The best order of 6 unequal ions in a linear harmonic trap

6 classical particles move on the x axis: 1 of kind A (charge q = 2, trap energy 0.5x²), 2 of kind B (charge q = 3, trap energy 0.5x²), 1 of kind C (charge q = 4, trap energy 0.5x²) and 2 of kind D (charge q = 6, trap energy 0.5x²). A pair at distance r adds qq′/r. Find the order in the ground state, and enclose its energy E₀.

Bounds, including the cost of other orders, are rounded outwards (lower ones down, upper ones up), and the closest rival's energy down and its slack up. Percentages come from the printed bounds.

Clusters first. Write each trap energy as kx²/2. The k total 6, so Lagrange's identity bounds the trap energy below by Σ_pairs kk′r²/12, and each pair can be minimized alone.
pair | number | energy | best r | minimum
AB | 2 | (1/12)r² + 6/r | 3.302 | 2.7257
AC | 1 | (1/12)r² + 8/r | 3.634 | 3.3019
AD | 2 | (1/12)r² + 12/r | 4.16 | 4.3267
BB | 1 | (1/12)r² + 9/r | 3.78 | 3.5717
BC | 2 | (1/12)r² + 12/r | 4.16 | 4.3267
BD | 4 | (1/12)r² + 18/r | 4.762 | 5.6696
CD | 2 | (1/12)r² + 24/r | 5.241 | 6.8683
DD | 1 | (1/12)r² + 36/r | 6 | 9.0000
So E₀ ≥ 75.04. The sum of a triple's three such pair energies has the minimum (certified as below) BAB 9.722 (×1), BAC 11.031 (×2), BAD 13.363 (×4), CAD 15.069 (×2), DAD 18.124 (×1), BBC 13.470 (×1), BBD 16.163 (×2), CBD 18.053 (×4), DBD 21.430 (×2), DCD 24.497 (×1). Each pair lies in 4 triples, and dividing the total by 4 gives E₀ ≥ 79.71. The 15 clusters of 4, divided by 6, give 84.31. The 6 clusters of 5, divided by 4, give 87.98.

In a fixed order each pair energy is convex in x′ − x, so it lies above its tangent at trial positions, a constant force qq′/r². The particles then decouple. With G the net force on one from the others, minimizing kx²/2 − Gx gives E ≥ E_trial − Σ (kx − G)²/(2k) for that whole order. Take DBBACD at −4.92, −2.33, −0.71, 0.65, 2.27, 5.03. For each later particle, a row gives the distance, the pair energy and the force on that particle.
D₁ | 2.59, 6.94981, 2.6833 | 4.21, 4.27553, 1.0156 | 5.57, 2.1544, 0.3868 | 7.19, 3.33797, 0.4643 | 9.95, 3.61809, 0.3636
B₂ | 1.62, 5.55556, 3.4294 | 2.98, 2.01342, 0.6756 | 4.6, 2.6087, 0.5671 | 7.36, 2.44565, 0.3323
B₃ | 1.36, 4.41176, 3.2439 | 2.98, 4.02685, 1.3513 | 5.74, 3.13589, 0.5463
A₄ | 1.62, 4.93827, 3.0483 | 4.38, 2.73973, 0.6255
C₅ | 2.76, 8.69565, 3.1506
particle | G | kx | slack
D₁ | −4.9136 | −4.92 | 2.0×10⁻⁵
B₂ | −2.3211 | −2.33 | 4.0×10⁻⁵
B₃ | −0.6965 | −0.71 | 9.1×10⁻⁵
A₄ | 0.6325 | 0.65 | 0.00015
C₅ | 2.2804 | 2.27 | 5.4×10⁻⁵
D₆ | 5.0183 | 5.03 | 6.8×10⁻⁵
The rows' pair energies sum to 20.3358 + 12.62333 + 11.5745 + 7.678 + 8.69565, and the trap adds 30.50785. The minimum for DBBACD is therefore in [91.41470, 91.41513].

trial for DBBACD | lower | upper | gap/E₀
equal spacing 2 from −5, matched to the equilibrium | 62 | 96 | 37%
equilibrium rounded to 0.1 | 91.28 | 91.43 | 0.16%
equilibrium rounded to 0.01 | 91.41470 | 91.41513 | 0.00047%
equilibrium rounded to 0.001 | 91.4150529 | 91.4150626 | 1.1×10⁻⁵%
Measured from the final upper bound, the cluster bounds leave 18%, 13%, 7.8% and 3.8%.

The closest rival, DBABCD, taken at −4.86, −2.26, −0.82, 0.53, 2.33, 5.08, has the unbalanced forces 0.014, −0.031, 0.006, −0.035, 0.04, 0.006, so it can't go below its energy less its slack, 91.4776 − 0.0021 = 91.4755. Certifying all 90 orders (up to reflection) at their equilibria, in interval arithmetic, took 0.2 s. The table has the lowest 14 and the highest two.
rank | order | spacings | E, at least
1 | DBBACD | 2.59, 1.62, 1.36, 1.62, 2.76 | 91.4150613
2 | DBABCD | 2.59, 1.44, 1.35, 1.81, 2.75 | 91.4774
3 | DBACBD | 2.59, 1.45, 1.50, 1.78, 2.59 | 92.027
4 | DABBCD | 2.42, 1.38, 1.54, 1.81, 2.74 | 92.200
5 | DACBBD | 2.42, 1.53, 1.71, 1.62, 2.58 | 92.71
6 | DABCBD | 2.42, 1.38, 1.70, 1.77, 2.58 | 92.78
7 | CDABBD | 2.51, 1.92, 1.37, 1.62, 2.59 | 94.51
8 | CDBABD | 2.50, 2.11, 1.35, 1.44, 2.59 | 94.63
9 | CBBADD | 2.10, 1.60, 1.37, 1.91, 3.04 | 94.97
10 | CBABDD | 2.11, 1.43, 1.34, 2.11, 3.03 | 95.19
11 | CDBBAD | 2.49, 2.12, 1.54, 1.38, 2.42 | 95.39
12 | CABBDD | 1.94, 1.35, 1.53, 2.11, 3.02 | 96.04
13 | BDABCD | 2.18, 1.92, 1.37, 1.81, 2.74 | 96.21
14 | BDBACD | 2.17, 2.11, 1.36, 1.62, 2.75 | 96.23
89 | ACDDBB | 1.52, 2.14, 2.46, 1.93, 1.76 | 108.79
90 | ABDDCB | 1.40, 1.90, 2.46, 2.17, 1.88 | 108.91
The first equilibrium's energy is at most 91.4150614. So 91.4150613 ≤ E₀ ≤ 91.4150614, and the ground state is DBBACD. Any inequivalent order costs at least 0.062 more, about 0.068% of E₀.